Ground-space overlaps and the gap of a 5-state chain with a matrix-product ground state

On an infinite chain with the states |0⟩, |1⟩, |2⟩, |3⟩, |4⟩, Ω has amplitudes ⋯A(s₁)A(s₂)⋯, where
A(0) = [[0,0,0], [1,0,0], [0,2,0]]
A(1) = [[0,0,3], [−2,0,0], [0,2,0]]
A(2) = [[0,0,0], [0,0,1], [−2,0,0]]
A(3) = [[0,1,0], [0,0,−2], [−1,0,0]]
A(4) = [[2,0,0], [0,2,0], [0,0,1]]
In H = Σhᵢ, each h projects 2 adjacent sites on the kernel of their density matrix in Ω. Bound the bulk gap Δ.

All bounds are rounded outwards (lower ones down, upper ones up). Percentages come from the printed bounds.

The entries of A(s₁)A(s₂) give the 2-site states that occur in Ω:
(1,1): −6|12⟩ − 3|13⟩ + |30⟩ − 2|31⟩ + 4|44⟩
(1,2): 6|10⟩ + 6|11⟩ + 2|34⟩ + 2|43⟩
(1,3): 3|14⟩ + |32⟩ − 2|33⟩ + 6|41⟩
(2,1): 2|04⟩ − 4|14⟩ − 2|22⟩ − |23⟩ + 4|32⟩ + 2|33⟩ + 2|40⟩ − 4|41⟩
(2,2): |03⟩ − 2|13⟩ + 2|20⟩ + 2|21⟩ − 4|30⟩ − 4|31⟩ + 4|44⟩
(2,3): 3|01⟩ − 6|11⟩ + |24⟩ − 2|34⟩ + 2|42⟩ − 4|43⟩
(3,1): 2|00⟩ − 4|01⟩ + 2|10⟩ − 4|11⟩ − 4|24⟩ − 2|34⟩ − 2|42⟩ − |43⟩
(3,2): 4|04⟩ + 4|14⟩ − 2|23⟩ − |33⟩ + 2|40⟩ + 2|41⟩
(3,3): 2|02⟩ − 4|03⟩ + 2|12⟩ − 4|13⟩ − 6|21⟩ − 3|31⟩ + |44⟩
They span 9 of 25 dimensions. Products of length 2 span all 3×3 matrices and 3 sites have exactly 9 zero-energy states. So on any longer stretch those differ only by their end indices, and Ω is the infinite chain's only one.

Lower bounds. Let εₘ be the least nonzero level of m consecutive terms with open ends. Terms more than 1 apart commute, so their products are ≥ 0, and ‖h‖ ≤ 1. Squaring the block and adding its translates, as Knabe did, then gives Δ ≥ (mεₘ − 1)/(m − 1), which no length below makes positive. A semidefinite program also looks for a γ for which H² − γH splits into positive m-term pieces and positive distant products, so Δ ≥ γ.
m | largest matrix | εₘ ≥ | unknowns in the program | γ | seconds
2 | 42 | 0.0707 | 51 | fails (≈ −0.51) | 0.05
3 | 209 | 0.0763 | 2301 | fails (≈ −0.0016) | 6

The transfer map E(X) = ΣA(s)XA(s)ᵀ is [[4,1,9], [5,4,5], [5,8,1]] on X₁₁,X₂₂,X₃₃ and [[4,−2,−6], [−2,2,0], [−1,6,2]] on X₁₂,X₂₃,X₃₁ (likewise transposed). From (x + 4)(x + 1)(x − 14)(x³ − 8x² + 10x − 68)² = 0 its top eigenvalue is λ = 14, with left eigenvector L = diag(18, 17, 19) and right R = diag(1, 1, 1). The next in modulus is 7.83, so the correlation length is 1.72.

Inner products of n-site ground states are entries of Eⁿ, here block by block:
E²: [[66,80,50], [65,61,70], [65,45,86]]; [[26,−48,−36], [−12,8,12], [−18,26,10]]
E³: [[914,786,1044], [915,869,960], [915,933,896]]; [[236,−364,−228], [−76,112,96], [−134,148,128]]
They fix δ = ‖G_XY G_YZ − G_XYZ‖, where G projects on the zero-energy states of adjacent stretches X, Y, Z. Following Fannes, Nachtergaele and Werner, cover the chain by blocks XY of m terms, s = |X| = |Z| sites apart. Each is at least εₘ(1 − G), and those projectors add up to an operator with gap at least 1 − 2δ. Averaging over the s placements gives Δ ≥ (s/m)εₘ(1 − 2δ):
2+1+2 sites: δ ≤ 0.76, no bound
2+2+2 sites: δ ≤ 0.451, Δ ≥ (2/3)·0.0763·0.098 ≥ 0.00498
Nachtergaele's martingale method instead sorts an excitation by the leftmost site Z at which it leaves the ground space. If YZ has n sites and m terms, X is infinite and δ√n < 1, then Δ ≥ εₘ(1 − δ√n)²/m:
∞+2+1 sites: δ ≤ 0.446, δ√3 ≤ 0.773, Δ ≥ 0.0707·0.227²/2 ≥ 0.00182
∞+3+1 sites: δ ≤ 0.243, δ√4 ≤ 0.486, Δ ≥ 0.0763·0.514²/3 ≥ 0.00671

One site has density matrix [[93,42,0,0,0], [42,306,0,0,0], [0,0,93,4,0], [0,0,4,105,0], [0,0,0,0,159]]/756. A single mode Σₓe^(ikx)(Oₓ − ⟨O⟩)Ω is orthogonal to Ω, so Δ is at most its energy f/S, where f and S are the Fourier sums over all x of ⟨O₀†HOₓ⟩ and of the connected Cₓ = ⟨O₀†Oₓ⟩. Cₓ and S come from unrounded values. The 9 best distinct bounds from the |s⟩⟨t|, with k the best multiple of π/2 or π/3 for each O:
O | ⟨O⟩ | C₀, C₁, C₂ | f | k | S | Δ ≤
|0⟩⟨0| | 31/252 | 0.108, −0.00795, 79/55566 | 0.1070 − 0.004787 cos k | π | 0.1276 | 0.877
|0⟩⟨2| | 0 | 31/252, 0, −0.00343 | 0.1097 − 0.01585 cos k | π/3 | 0.1342 | 0.759
|1⟩⟨0| | 1/18 | 68/567, −0.0174, −0.00473 | 0.1101 − 0.01900 cos k | 2π/3 | 0.1465 | 0.817
|1⟩⟨2| | 0 | 31/252, −19/882, −0.00687 | 0.09217 − 0.01954 cos k | 2π/3 | 0.1562 | 0.653
|1⟩⟨3| | 0 | 5/36, 59/1323, 0.0262 | 0.08965 + 0.006828 cos k | 0 | 0.3472 | 0.278
|1⟩⟨4| | 0 | 53/252, 187/2646, 446/9261 | 0.165 + 0.00646 cos k | 0 | 0.565 | 0.304
|3⟩⟨1| | 0 | 17/42, 59/1323, 0.0262 | 0.564 − 0.0129 cos k | 0 | 0.613 | 0.900
|4⟩⟨1| | 0 | 17/42, 187/2646, 446/9261 | 0.480 + 0.0237 cos k | 0 | 0.759 | 0.664
|4⟩⟨3| | 0 | 5/36, 41/1764, 0.0118 | 0.1528 + 0.01404 cos k | 0 | 0.2405 | 0.694
Optimizing a plane wave of one tensor that replaces the A's on 1, 2, 3 sites (36, 180, 900 parameters, 6 s) gives Δ ≤ 0.0646, 0.0499, 0.0484 at k = 0.

So 0.00671 ≤ Δ ≤ 0.0484, a width of 86% of the upper bound. Overlapping blocks reach 10% of the upper bound, and the martingale method 14%.